Barta's bound for the XY model on a 7-site fragment of the face-centred cubic lattice

For 7 spins 1/2, H = Σ (−SᵢˣSⱼˣ − SᵢʸSⱼʸ) over 11 bonds: 1–3, 1–5, 2–4, 2–5, 2–6, 3–5, 4–5, 4–7, 5–6, 5–7, 6–7. Bound the lowest energy E with total Sᶻ = 1/2, and the step from E to the lowest energy with Sᶻ = 3/2.

Bounds are rounded outwards (lower ones down, upper ones up) unless marked “about”, and the stars' minima are rounded down. Errors and the step's range come from the printed bounds.

Every exchange element is −1/2, though the graph has odd loops, so E ≥ min Hψ/ψ for any ψ > 0 on the 35 configurations with 3 spins down. If a counts antiparallel bonds, ψ = 1 has Hψ/ψ = −0.5a. As a is at most 8 and averages 11×2×3×4/(7×6) = 44/7, −4 ≤ E ≤ −3.142.

Take ψ = tᵃ with t = 1.14. Exchanging an antiparallel bond's spins adds −½t^(the change in a) to the diagonal energy. The worst configuration at each a:
a | configurations | down spins of the worst | Hψ/ψ
8 | 6 | {1,4,6} | −½(2 + 2t⁻¹ + 4t⁻²) ≥ −3.417
7 | 8 | {1,2,5} | −½(t + 3 + 2t⁻¹ + t⁻²) ≥ −3.332
6 | 12 | {1,2,4} | −½(2t² + 2t + 2) ≥ −3.440
5 | 8 | {2,4,6} | −½(t³ + 2t + 2) ≥ −2.881
4 | 1 | {1,3,5} | −½(4t) ≥ −2.280
So E ≥ −3.440. Raising t worsens the row a = 6, and lowering it a = 8. Numerically, those values of a hold 34% and 28% of the true state's weight.

For comparison, a star of d bonds with Sᶻ = m has its lowest level at −Δ/4 − ½√((d+1)²/4 + (Δ² − 1)m²) if |m| ≤ (d − 1)/2, where Δ = 0 is the zz coupling. Its polarized states, at Δd/4, lie higher. H is half the sum of the stars of 2, 3 and 6 bonds around every site, with the minima −½√(1.5² − 1×0.5²), −4/4 and −½√(3.5² − 1×0.5²), so E ≥ ½(−2×0.708 − 4×1 − 1.733) = −3.5745.

The eigenvector certifies −3.28204 ≤ E ≤ −3.28203. Barta's and Rayleigh's bounds, each optimized, with parameters counted after symmetry and errors relative to that upper end:
  tᵃ (1 parameter): −3.429 (4.5%) and −3.253 (0.88%)
  a factor per bond and site (5 parameters): −3.2896 (0.23%) and −3.28196 (0.0021%)
  + pairs at distance 2 (5 parameters): −3.2896 (0.23%) and −3.28196 (0.0021%)
Rayleigh's best t is about 1.199, and at its unrounded value Barta's bound is about −3.6.

With 2 spins down, such functions give [−2.7512, −2.75119]. So by them alone the step lies between −2.7512 + 3.28196 = 0.53076 and −2.75119 + 3.2896 = 0.53841. That sector's eigenvector certifies [−2.75120, −2.75119], and the two eigenvectors narrow the difference to [0.53083, 0.53085].